Hydrogen in a spherical cavity: local-energy bounds

In atomic units, H = −½∇² − 1/r acts in the 3D continuum region r < 10, with ψ = 0 at r = 10. Bound E, the lowest level with ℓ = 1, from both sides. Levels are counted within that sector.

Bounds, including intermediate ones, are rounded outwards (lower ones down, upper ones up). Gaps and shortfalls come from the printed numbers.

Removing the wall at r = 10 lowers every level, to the Coulomb level n = 1 + 1 = 2, so E ≥ −1²/(2·2²) = −0.1250. The tangent 1/r ≤ (35/32)/r² + 8/35 turns the empty cavity's Bessel order 3/2 into 1/4. That function's first positive zero exceeds 2.78, so E ≥ 2.78²/200 − 8/35 ≥ −0.1900.

Put r = 10x and write the radial function as r f(x). On 0 < x < 1,
  Hf = [−x f″ − 4f′ − 20f]/(200x).
The boundary condition is f(1) = 0. If f > 0 inside, E lies between the extremes of the local energy e = Hf/f (Barta). For e to stay finite, f needs f′(0) = −5f(0) (the cusp) and f″(1) = −4f′(1).

For f = a₀ + a₁x + a₂x² + a₃x³ that means 5a₀ + a₁ = 0, a₀ + a₁ + a₂ + a₃ = 0 and 2a₁ + 5a₂ + 9a₃ = 0, so f = 2 − 10x + 13x² − 5x³ = (1 − x)(2 − 8x + 5x²). It has a zero between 0 and 1/2, since f(1/2) = −3/8, and gives no bound.

Degree 8 allows:
  f = (1 − x)(26 − 104x + 214x² − 284x³ + 255x⁴ − 150x⁵ + 52x⁶ − 8x⁷) = 26 − 130x + 318x² − 498x³ + 539x⁴ − 405x⁵ + 202x⁶ − 60x⁷ + 8x⁸,
  f′ = −130 + 636x − 1494x² + 2156x³ − 2025x⁴ + 1212x⁵ − 420x⁶ + 64x⁷,
  f″ = 636 − 2988x + 6468x² − 8100x³ + 6060x⁴ − 2520x⁵ + 448x⁶,
  200x·Hf = −580x + 2604x² − 5132x³ + 5420x⁴ − 2808x⁵ + 160x⁶ + 496x⁷ − 160x⁸,
  e = (−145 + 506x − 777x² + 578x³ − 124x⁴ − 84x⁵ + 40x⁶)/(1300 − 5200x + 10700x² − 14200x³ + 12750x⁴ − 7500x⁵ + 2600x⁶ − 400x⁷).
Expand both polynomials in x^j(1 − x)^(7 − j):
j | numerator | denominator | ratio
0 | −145 | 1300 | −0.1115
1 | −509 | 3900 | −0.1305
2 | −786 | 6800 | −0.1156
3 | −792 | 6800 | −0.1165
4 | −537 | 4450 | −0.1207
5 | −213 | 1850 | −0.1151
6 | −52 | 450 | −0.1156
7 | −6 | 50 | −0.1200
The denominators are positive, so f has no other zero and e is a weighted mean of the ratios. Rows 1 and 0, rounded outwards, prove −0.1306 ≤ E ≤ −0.1115. Subdivision sharpens that to −0.1200 ≤ E ≤ −0.1115, with e least at x = 1.

The next level in the sector is Δ ≈ 0.168 higher. Polynomials fitted to flatten e about a numerical solution's energy, checked exactly, give:
degree | lower | upper | gap/Δ | seconds
5 | −0.17 | −0.04 | 0.77 | 0.006
7 | −0.1221 | −0.1154 | 0.040 | 0.009
9 | −0.11895 | −0.11877 | 0.0011 | 0.01
11 | −0.1188609 | −0.1188582 | 1.6e-5 | 0.02
14 | −0.1188595462 | −0.1188595435 | 1.6e-8 | 0.03

At E ≈ −0.11886 the eigenfunction's series begins 1 − 5x + 12.4x² − 20.4x³ + 25.0x⁴ − 24.6x⁵, and f/26 begins 1 − 5x + 12.2x² − 19.2x³ + 20.7x⁴ − 15.6x⁵. The printed f of degree 8 has ⟨r⟩ ≈ 4.372, against 4.360 for the eigenfunction (both uncertified). Its bounds are 0.051 Δ apart, while its mean energy is only 1.7e-5 Δ above E (from unrounded values). The comparison bounds fall short of the best upper bound by 0.037 Δ (free atom) and 0.42 Δ (inverse-square tangent).

Local-energy bounds on the same level with ∂ψ/∂r = −σψ at r = 10:
σ | lower | upper
0 | −0.13461 | −0.13460
0.1 | −0.13035 | −0.13034
1 | −0.12199 | −0.12198
∞ (ψ = 0) | −0.11886 | −0.11885